Hydrogen in a lens-shaped cavity

Hard paraboloids keep an electron to r + z < 2 and r − z < 2, with H = −½∇² − 1/r, in atomic units. Enclose E, the lowest level with L_z = 2, in the 3D continuum.

Bounds are rounded outwards (lower ones down, upper ones up), as are the least and greatest ratios before they are added. Gaps come from the printed numbers.

The cavity runs from z = −1 to 1, so the free atom gives E ≥ −1/18. The ball of radius 1 about the nucleus fits inside, so a local-energy bound in it gives E ≤ 14.97. The ball of radius 2 contains the cavity, so a local-energy bound in it gives E ≥ 3.32750.

With ξ = r + z, η = r − z and ψ = (x + iy)² f(ξ)g(η), r(H − ε)ψ/ψ = α(ξ) + β(η) − 1, where
  αf = −ξf″ − 3f′ − ½εξf,
  βg = −ηg″ − 3g′ − ½εηg.
For positive f and g that vanish at the wall, min α + min β ≥ 1 proves E ≥ ε, and max α + max β ≤ 1 proves E ≤ ε, since (H − ε)ψ/ψ then has one sign (Barta). Put ξ = 2t in f and η = 2t in g, with derivatives in t from now on. When a quotient's numerator and denominator are expanded in t^j(1 − t)^(n − j), it is a weighted mean of the ratios of their coefficients.

At ε = 6.1:
  αf = −½t f″ − 1.5f′ − 6.1t f, and a finite α needs f″(1) = −3f′(1),
  f = (1 − t)(6 + 3t − 4t² − 3t³ + 2t⁴) = 6 − 3t − 7t² + t³ + 5t⁴ − 2t⁵,
  α = (4.5 − 4.1t + 6.7t² − 10.6t³ + 18.3t⁴ − 12.2t⁵)/(6 + 3t − 4t² − 3t³ + 2t⁴),
  with ratios 4.5/6 ≈ 0.750, 18.4/33 ≈ 0.558, 35.3/68 ≈ 0.519, 29.9/63 ≈ 0.475, 23.3/26 ≈ 0.896, 2.6/4 ≈ 0.650.
  βg = −½t g″ − 1.5g′ − 6.1t g, and a finite β needs g″(1) = −3g′(1),
  g = (1 − t)(12 + 7t − 9t² − 9t³ + 9t⁴ − 2t⁵) = 12 − 5t − 16t² + 18t⁴ − 11t⁵ + 2t⁶,
  β = (7.5 − 1.7t + 28.8t² − 89.6t³ + 102.9t⁴ − 54.9t⁵ + 12.2t⁶)/(12 + 7t − 9t² − 9t³ + 9t⁴ − 2t⁵),
  with ratios 7.5/12 ≈ 0.625, 43.3/79 ≈ 0.548, 132.8/206 ≈ 0.645, 158.6/265 ≈ 0.598, 102.4/178 ≈ 0.575, 33.8/60 ≈ 0.563, 5.2/8 ≈ 0.650.
Since 0.47 + 0.54 > 1, E ≥ 6.1.

At ε = 6.8:
  αf = −½t f″ − 1.5f′ − 6.8t f,
  f = (1 − t)(3 + 2t − 3t² − t³ + t⁴) = 3 − t − 5t² + 2t³ + 2t⁴ − t⁵,
  α = (1.5 + 1.1t − 7.1t² + 2.9t³ + 6.8t⁴ − 6.8t⁵)/(3 + 2t − 3t² − t³ + t⁴),
  with ratios 1.5/3 ≈ 0.500, 8.6/17 ≈ 0.506, 12.3/35 ≈ 0.351, 3.2/32 ≈ 0.100, 3.2/13 ≈ 0.246, −1.6/2 ≈ −0.800.
  βg = −½t g″ − 1.5g′ − 6.8t g,
  g = (1 − t)(8 + 7t − 8t² − 4t³ + 3t⁴) = 8 − t − 15t² + 4t³ + 7t⁴ − 3t⁵,
  β = (1.5 + 7.1t − 16.1t² + 1.9t³ + 27.2t⁴ − 20.4t⁵)/(8 + 7t − 8t² − 4t³ + 3t⁴),
  with ratios 1.5/8 ≈ 0.188, 14.6/47 ≈ 0.311, 27.3/100 ≈ 0.273, 11.2/94 ≈ 0.119, 18.6/39 ≈ 0.477, 1.2/6 ≈ 0.200.
Since 0.51 + 0.48 < 1, E ≤ 6.8.

Polynomials fitted to flatten α and β do better, and are checked exactly. Numerical solutions guide the fits and each ε. The ranges are taken at ε ≈ E, and gaps are relative to the rise 6.36 above the free level. Degree 2 gave no enclosure.
degree | range of α | range of β | lower | upper | relative gap | seconds
3 | 1.6 | 1.6 | 5.7 | 10.8 | 0.80 | 0.2
4 | 0.27 | 0.27 | 6.01 | 6.64 | 0.099 | 0.1
6 | 0.0076 | 0.0076 | 6.295 | 6.312 | 0.0027 | 0.08
8 | 1.0e-4 | 1.0e-4 | 6.30319 | 6.30342 | 3.6e-5 | 0.1
11 | 6.0e-8 | 6.0e-8 | 6.30330270 | 6.30330284 | 2.2e-8 | 0.1
15 | 1.0e-12 | 1.0e-12 | 6.3033027729947 | 6.3033027729990 | 6.8e-13 | 0.2
α and β approach the separation constants 0.5000 and 0.5000 (uncertified).

Varying the limit on r + z:
limit on r + z | lower | upper
1.4 | 9.191171 | 9.191172
1.8 | 7.059813 | 7.059814
2 | 6.303302 | 6.303303
2.8 | 4.345857 | 4.345858